Moment hierarchy for the transverse-field Ising ferromagnet on the rhombus-decorated tungsten carbide net, h = 2.5

Spins 1/2 with Pauli matrices X, Y, Z sit on the infinite tungsten carbide net with every bond replaced by two paths of two bonds. Its 3D cell has 14 sites (A1, A2, B1 to B12), and B7(−1,0,0) is B7 shifted by (−1,0,0) cells. Each cell's 24 bonds are equivalent, with J = −1: A1–B1, A1–B2, A1–B3, A1–B4, A1–B5, A1–B6, A1–B7(−1,0,0), A1–B8, A1–B9(−1,0,1), A1–B10, A1–B11(0,0,1), A1–B12, A2–B1, A2–B2, A2–B3(0,0,−1), A2–B4(0,−1,−1), A2–B5(1,0,−1), A2–B6(0,−1,−1), A2–B7, A2–B8(0,−1,0), A2–B9, A2–B10(0,−1,0), A2–B11, A2–B12(1,0,0).
H = Σ J ZᵢZⱼ − h Σ Xᵢ counts each bond once, with h = 2.5. Bound the ground-state energy per site, e.

Bounds and proved ranges are rounded outwards (lower ends down, upper ends up). Gaps and percentages come from the printed numbers.

Let z be the mean of ⟨ZZ⟩ over the bonds and x(A), x(B) those of ⟨X⟩ over each letter's sites. Then e = −(12/7)z − (5/14)x(A) − (15/7)x(B). Squares give a first bound. Products are symmetrized, so that anticommuting strings cancel, and a string outside H is bounded by ±1.
Call A1 site 0 and B1, B2, B3, B4, B5, B6, B8, B10, B12, B7(−1,0,0), B11(0,0,1), B9(−1,0,1) sites 1 to 12, with T₁ = Z₀Z₁+Z₀Z₂+Z₀Z₃+Z₀Z₄+Z₀Z₅+Z₀Z₆+Z₀Z₇+Z₀Z₈+Z₀Z₉+Z₀Z₁₀+Z₀Z₁₁+Z₀Z₁₂ and T₂ = X₀. For V = −1.21 + 0.06 T₁ + T₂,
  0 ≤ V² = 1.4641 − 0.1452 T₁ − 2.42 T₂ + 0.0036 T₁² + 0.12 T₁T₂ + T₂².
On average T₁ = 12z, T₂ = x(A), T₁² ≤ 144, T₁T₂ = 0 and T₂² = 1, so −1.7424 z − 2.42 x(A) ≥ −2.9825.
Call B1 site 0 and A1, A2 sites 1 to 2, with T₁ = Z₀Z₁+Z₀Z₂ and T₂ = X₀. For V = −1.21 + 0.34 T₁ + T₂,
  0 ≤ V² = 1.4641 − 0.8228 T₁ − 2.42 T₂ + 0.1156 T₁² + 0.68 T₁T₂ + T₂².
On average T₁ = 2z, T₂ = x(B), T₁² ≤ 4, T₁T₂ = 0 and T₂² = 1, so −1.6456 z − 2.42 x(B) ≥ −2.9265.
Multiplying by 0.1476 and 0.8855 and adding gives e ≥ −3.03164 + R, with the remainder R = 0.00008 z + 0.00005 x(A) + 0.00006 x(B) (rounded away from zero). Since z ≥ −1, x(A) ≥ −1 and x(B) ≥ −1, R ≥ −0.00019. So e ≥ −3.0319.

Any state bounds e from above. These repeat a unit along the given cell vectors, perhaps with commuting or disjoint gates on top, so that interval arithmetic can evaluate them on the infinite lattice.
optimized unit | repeated by | e ≤
14 unentangled spins | (1,0,0) (0,1,0) (0,0,1) | −2.8031
14 spins with 24 commuting gates exp(−iθSᶻSᶻ), one a bond, in local axes | (1,0,0) (0,1,0) (0,0,1) | −2.8099
two 14-site clusters | (1,2,0) (1,0,0) (0,0,1) | −2.8073
two 14-site clusters joined by four 4-site gates | (1,1,−1) (1,0,0) (0,1,1) | −2.8095

The matrix ⟨P†Q⟩ over any list of operators is positive semidefinite in every state. A ground state averaged over symmetries keeps its energy, so entries can be equated under translations and 48 point operations, and many vanish or coincide by spin symmetries and time reversal. Optimizing over the remaining entries, or moments, is a semidefinite program, whose dual certificate is verified in interval arithmetic. Lists are centred on A1 and B1, with 1 included, and reach is the sum of an operator's sites' distances from the centre, in bonds. For example, with A1, B1, B2, B3 as sites 0 to 3, the matrix's real part includes
P \ Q | Z₀ | Z₁ | Z₂ | Z₃ | iY₀
Z₀ | 1 | z | z | z | x(A)
Z₁ | z | 1 | ⟨Z₁Z₂⟩ | ⟨Z₁Z₃⟩ | 0
Z₂ | z | ⟨Z₁Z₂⟩ | 1 | ⟨Z₂Z₃⟩ | 0
Z₃ | z | ⟨Z₁Z₃⟩ | ⟨Z₂Z₃⟩ | 1 | 0
iY₀ | x(A) | 0 | 0 | 0 | 1

rung | operators added (how many at each centre) | moments | e ≥ | relative gap to −2.8099 | uncertified z, x(A), x(B) | seconds
1 | X, Y, Z to reach 1 (39+9); H's own bond strings to reach 1 (12+2) | 37 | −2.8835 | 2.6% | 0.54, 0.52, 0.83 | <0.1
2 | X, Y, Z to reach 3 (237+102); H's own bond strings to reach 3 (24+24) | 379 | −2.8380 | 1.0% | 0.55, 0.44, 0.81 | 0.5
3 | other Pauli strings on bonds to reach 3 (192+192) | 1334 | −2.8172 | 0.26% | 0.54, 0.40, 0.81 | 3
4 | X, Y, Z to reach 4 (297+378); H's own bond strings to reach 7 (144+144) | 2932 | −2.8160 | 0.22% | 0.55, 0.39, 0.81 | 20

Starting from rung 3's −2.8172, each group of operators is either dropped or extended by one shell, and the extensions' gains were used to choose rung 4:
operators | e ≥ if dropped | next reach (how many) | moments | e ≥ if extended
X, Y, Z | −2.8293 | 4 (297+378) | 2180 | −2.8161
H's own bond strings | −2.8176 | 5 (84+44) | 1596 | −2.8170
other Pauli strings on bonds | −2.8380 | not run | – | –
Dropping other Pauli strings on bonds costs most, 0.0208 or 285% of that rung's gap. Of the extensions that were run, that of X, Y, Z gains most, 0.0011 or 15% of that rung's gap.

Rung 4 raises the −3.0319 worked out above to −2.8160, with a separate certificate that isn't printed. So −2.8160 ≤ e ≤ −2.8099, which is 0.0068 to 0.0129 below the unentangled state's −2.8031. Quantum Monte Carlo on 896 sites at temperature 1/10 gives an uncertified −2.8114 ± 0.0008. Minimizing and maximizing a mean under rung 3 and e ≤ −2.8099 bounds it too.
symmetry-averaged mean | rung 4, uncertified | best trial state | proved range
z | 0.546 | 0.556 | 0.467 to 0.615
x(A) | 0.394 | 0.365 | 0.276 to 0.521
x(B) | 0.811 | 0.805 | 0.763 to 0.858
ZZ on A1–A2 (2 steps) | 0.822 | not run | 0.682 to 0.918
ZZ on A1–B7 (3 steps) | 0.524 | not run | 0.424 to 0.605
ZZ on A1–B11 (3 steps) | 0.524 | not run | 0.419 to 0.606
ZZ on A1–A1(1,0,0) (4 steps) | 0.819 | not run | not run
ZZ on A1–A1(0,0,1) (4 steps) | 0.820 | not run | not run

At other values of h, rung 3 and a state with commuting gates, its repeating unit and angles chosen afresh for each row, give these bounds, beside the rung's uncertified means:
h | e ≥ | e ≤ | relative gap | z | x(A) | x(B) | ZZ on A1–A2
1 | −1.9236 | −1.9233 | 0.016% | 0.89 | 0.10 | 0.45 | 0.99
1.5 | −2.1611 | −2.1602 | 0.042% | 0.78 | 0.17 | 0.61 | 0.97
2 | −2.4632 | −2.4603 | 0.12% | 0.67 | 0.27 | 0.72 | 0.92
3 | −3.2150 | −3.2011 | 0.43% | 0.41 | 0.56 | 0.88 | 0.64
3.5 | −3.6515 | −3.6316 | 0.55% | 0.28 | 0.73 | 0.94 | 0.39
4.5 | −4.6020 | −4.5955 | 0.14% | 0.13 | 0.91 | 0.98 | 0.08